Casimir inequalities for a spin-½ Heisenberg strip with two sites, one triangle and five squares per cell

Each cell n ∈ ℤ has spins aₙ and bₙ of length ½ (ħ = 1), and

H = Σₙ [2 (aₙ·aₙ₊₁ + aₙ·bₙ₊₁ + bₙ·aₙ₊₂ + bₙ·bₙ₊₁) − aₙ·aₙ₊₂].

Bound the ground-state energy per cell, e, in exact rationals by adding angular momenta.

Bounds and percentage ranges are rounded outwards (lower ends down, upper ends up), but a fraction's decimal after ≈ is rounded to the nearest. The gap and percentages come from the printed bounds.

Averaged over n, let x = ⟨aₙ·aₙ₊₁⟩, y = ⟨aₙ·bₙ₊₁ + bₙ·aₙ₊₂⟩/2, z = ⟨aₙ·aₙ₊₂⟩ and u = ⟨bₙ·bₙ₊₁⟩, so that e = 2x + 4y − z + 2u. A block here is two groups of spins, with one coupling inside each and one between them. The pairs in a group of total length A add up to [A(A + 1) − Σs(s + 1)]/2, and groups of lengths A ≥ B have a scalar product in [−B(A + 1), AB]. A block's lowest level, averaged over its images under the lattice's symmetries, is a linear inequality on the means, and a linear program combines these.

Single bonds give x ≥ −3/4, y ≥ −3/4, z ≤ 1/4 and u ≥ −3/4, so e ≥ −3/2 − 3 − 1/4 − 3/2 = −25/4 = −6.25.

Blocks of three spins:
- a₂·(a₁ + a₃) ≥ −½×(1 + 1), so x ≥ −1/2 (the last optimum had −3/4).
- b₂·(a₁ + a₄) ≥ −½×(1 + 1), so y ≥ −1/2 (was −3/4).
- b₂·(b₁ + b₃) ≥ −½×(1 + 1), so u ≥ −1/2 (was −3/4).
Then e = 2x + 4y − z + 2u ≥ −1 − 2 − 1/4 − 1 = −17/4 = −4.25. An optimal point is x = −1/2, y = −1/2, z = 1/4, u = −1/2.

Blocks of four spins:
- a₂·(a₁ + a₃ + b₃) ≥ −½×(3/2 + 1), so 2x + y ≥ −5/4 (was −3/2).
- b₂·(a₁ + b₁ + b₃) ≥ −½×(3/2 + 1), so y + 2u ≥ −5/4 (was −3/2).
- b₂·(a₁ + b₁ + a₄) ≥ −½×(3/2 + 1), so 2y + u ≥ −5/4 (was −3/2).
Then e = (2x + y) + (1/3)(y + 2u) + (4/3)(2y + u) − z ≥ −5/4 − 5/12 − 5/3 − 1/4 = −43/12 ≈ −3.5833. An optimal point is x = −5/12, y = −5/12, z = 1/4, u = −5/12.

Blocks of five spins:
- a₃·(b₁ + a₂ + a₄ + b₄) ≥ −½×(2 + 1), so x + y ≥ −3/4 (was −5/6).
- b₂·(a₁ + b₁ + b₃ + a₄) ≥ −½×(2 + 1), so y + u ≥ −3/4 (was −5/6).
Then e = 2(x + y) + 2(y + u) − z ≥ −3/2 − 3/2 − 1/4 = −13/4 = −3.25. An optimal point is x = −1/4, y = −1/2, z = 1/4, u = −1/4. Such blocks of six gain nothing in x, y, z and u alone.

Bring in the uncoupled p = ⟨aₙ·bₙ + bₙ·aₙ₊₁⟩/2, which must cancel in the end:
- (a₁ + b₁ + a₂ + b₂ + a₃)² ≥ 3/4 (spin ½ or more) puts its ten pairs' sum at or above (3/4 − 5×3/4)/2, so 2x + 2y + z + u + 4p ≥ −3/2.
- With a₂ + a₃ of length 0 or 1, (a₂ + a₃)·(a₁ + b₁ + b₃ + a₄) + 3 a₂·a₃ is at least 0 − 9/4 = −9/4 or −3 + 3/4 = −9/4, so 5x + 2y + 2z + 2p ≥ −9/4.
- With b₁ + a₃ of length 0 or 1, −2 a₁·(b₁ + a₃) + b₁·a₃ is at least 0 − 3/4 = −3/4 or −1 + 1/4 = −3/4, so y − 2z − 2p ≥ −3/4.
Then e = (1/2)(x + y) + (1/3)(2x + 2y + z + u + 4p) + (1/6)(5x + 2y + 2z + 2p) + (5/6)(y − 2z − 2p) + (5/3)(y + u) ≥ −3/8 − 1/2 − 3/8 − 5/8 − 5/4 = −25/8 = −3.125. An optimal point is x = −3/8, y = −3/8, z = 1/8, u = −3/8, p = 1/16.

Bring in the uncoupled q = ⟨bₙ·bₙ₊₂⟩, r = ⟨aₙ·bₙ₊₂ + bₙ·aₙ₊₃⟩/2 and t = ⟨aₙ·aₙ₊₃⟩, which must cancel in the end:
- With a₁ + b₁ + b₂ + a₃ + b₃ of length ½, 3/2 or 5/2, 3 a₂·(a₁ + b₁ + b₂ + a₃ + b₃) + a₁·b₁ + a₁·b₂ + a₁·a₃ + a₁·b₃ + b₁·b₂ + b₁·a₃ + b₁·b₃ + b₂·a₃ + b₂·b₃ + a₃·b₃ is at least −9/4 − 3/2 = −15/4, −15/4 + 0 = −15/4 or −21/4 + 5/2 = −11/4, so 6x + 5y + z + 2u + 9p + q + r ≥ −15/4.
- With a₁ + b₁ + a₂ of length ½ or 3/2, −3 a₄·(a₁ + b₁ + a₂) + a₁·b₁ + a₁·a₂ + b₁·a₂ is at least −3/4 − 3/4 = −3/2 or −9/4 + 3/4 = −3/2, so x − 3z + 2p − 3r − 3t ≥ −3/2.
- With a₁ + b₁ + b₃ + a₄ of length 0, 1 or 2, 4 b₂·(a₁ + b₁ + b₃ + a₄) + a₁·b₁ + a₁·b₃ + a₁·a₄ + b₁·b₃ + b₁·a₄ + b₃·a₄ is at least 0 − 3/2 = −3/2, −4 − 1/2 = −9/2 or −6 + 3/2 = −9/2, so 8y + 8u + 2p + q + 2r + t ≥ −9/2.
- With a₂ + b₃ of length 0 or 1, −2 b₁·(a₂ + b₃) + a₂·b₃ is at least 0 − 3/4 = −3/4 or −1 + 1/4 = −3/4, so y − 2p − 2q ≥ −3/4.
- a₁·b₃ ≤ ½×½, so r ≤ 1/4.
Then e = (31/38)(x + y) + (1/19)(6x + 5y + z + 2u + 9p + q + r) + (3/19)(5x + 2y + 2z + 2p) + (3/38)(x − 3z + 2p − 3r − 3t) + (43/76)(y − 2z − 2p) + (9/38)(8y + 8u + 2p + q + 2r + t) + (11/76)(y − 2p − 2q) − (11/38)r ≥ −93/152 − 15/76 − 27/76 − 9/76 − 129/304 − 81/76 − 33/304 − 11/152 = −449/152 ≈ −2.9539. An optimal point is x = −3/8, y = −3/8, z = 87/608, u = −341/1216, p = 27/608, q = 87/608, r = 1/4, t = 7/608.

All two-group blocks of up to six among nine consecutive spins (ordered a₁, b₁, a₂, …), with 12 unknowns, give e ≥ −17/6 ≈ −2.8333 from 9 inequalities, a separate certificate that is not printed. The uncoupled p, q, r and t were picked with hindsight, by trying subsets of the means in this program's certificate.

From above, take products of blocks in which two groups at full length are coupled to their least total spin. The projection theorem gives the moments, and a bond between blocks has their product. Periods of 1, 2, 3 and 4 cells were searched.
- Single spins, repeated every two cells: point a₁, b₂ up and b₁, a₂ down. Then x = −1/4, y = (2×1/4 − 2×1/4)/4 = 0, z = 1/4 and u = −1/4, so e ≤ −5/4 = −1.25.
- Pairs, repeated every cell: couple a₁ with b₂ to a singlet, so that ⟨a₁·b₂⟩ = −3/4. Then x = 0, y = (−3/4 + 0)/2 = −3/8, z = 0 and u = 0, so e ≤ −3/2 = −1.5.
- Up to four spins, repeated every two cells: couple a₁ + b₃ (spin 1) with a₂ + b₂ (spin 1) to a singlet, so that, for example, ⟨a₁·a₂⟩ = −1/2. Then x = (−1/2 + 0)/2 = −1/4, y = (−2×1/2 + 2×0)/4 = −1/4, z = 0 and u = (0 − 1/2)/2 = −1/4, so e ≤ −2.

Numerically, weighted clusters of 13 spins certify e ≥ −2.561 (2 s for the best cluster tried), and a matrix-product state of bond dimension 32 certifies e ≤ −2.456 (0.9 s). The gap between the rational bounds −17/6 (from all two-group blocks) and −2 is 0.833, about 34% of |e| ≈ 2.456. By the numerical bounds, the rational lower bound's own error is 32 to 46% of that gap.

The matrix-product state has x = −0.3146, y = −0.2804, z = 0.0847, u = −0.3104, p = 0.0681, q = 0.0645, r = 0.1690 and t = 0.0228 (uncertified). Its excess over −449/152 is the sum of each inequality's slack times its multiplier:

inequality | slack | multiplier | product
x + y ≥ −3/4 | 0.1550 | 31/38 | 0.1264
6x + 5y + z + 2u + 9p + q + r ≥ −15/4 | 0.7707 | 1/19 | 0.0406
5x + 2y + 2z + 2p ≥ −9/4 | 0.4218 | 3/19 | 0.0666
x − 3z + 2p − 3r − 3t ≥ −3/2 | 0.4921 | 3/38 | 0.0389
y − 2z − 2p ≥ −3/4 | 0.1640 | 43/76 | 0.0928
8y + 8u + 2p + q + 2r + t ≥ −9/2 | 0.3351 | 9/38 | 0.0794
y − 2p − 2q ≥ −3/4 | 0.2044 | 11/76 | 0.0296
r ≤ 1/4 | 0.0810 | 11/38 | 0.0234

These products, from the rounded means, add up to 0.4977.